A wire with four sharp bends

A hard-walled strip of width 1 has mitred corners. Its centre line comes from infinity, turns 45° left at A, runs 1, turns 60° right at B, runs 3, turns 90° left at C, runs 1.5, turns 45° right at D, and goes on for ever. Bound the eigenvalues λₙ of −∇² below the continuum's edge π².

Bounds are rounded outwards (lower ones down, upper ones up). Gaps and binding energies come from the printed numbers.

Let the two leads start 1/4 beyond the first and last inner corners. Cut each lead off. A hard wall at the cut raises the levels. A Robin wall with the coefficient κ = √(t − ε), where t is that lead's threshold, can only lower any level that lies below the energy ε. With ε at the edge, finite elements (Lehmann–Goerisch from below, Ritz from above) bracket the count:

lead kept, in widths | Robin levels ≥ | hard levels ≤ | count | time
0 | 9.003, 9.487, 10.62 | 9.233, 10.19 | 1 to 2 | 0.3 s
1/2 | 9.066, 9.565, 10.38 | 9.162, 9.943 | 1 to 2 | 0.3 s
3/2 | 9.102, 9.631, 10.14 | 9.121, 9.761, 10.76 | 2 | 0.3 s

Putting ε at each level gives the lower bounds below, and trial tails that decay at the rate κ give the upper ones. Binding is the edge minus the upper bound.

n | κ | lower | upper | binding/edge | gap/binding
1 | 0.8703 | 9.11136 | 9.11171 | 7.68% | 0.046%
2 | 0.4357 | 9.67954 | 9.67964 | 1.92% | 0.053%

So exactly two levels lie below the edge. By the same method, a lone bend has its lowest level in [9.8208, 9.8210] at 45°, [9.7195, 9.7199] at 60° and [9.1690, 9.1702] at 90°. So by the upper bounds λ₁ binds 1.08 times as strongly as the sharpest bend alone. The table gives the trial probabilities (uncertified).

n | AB | BC | CD | both ends
1 | 1.2% | 46.9% | 44.2% | 7.7%
2 | 31.6% | 24.6% | 3.8% | 40.0%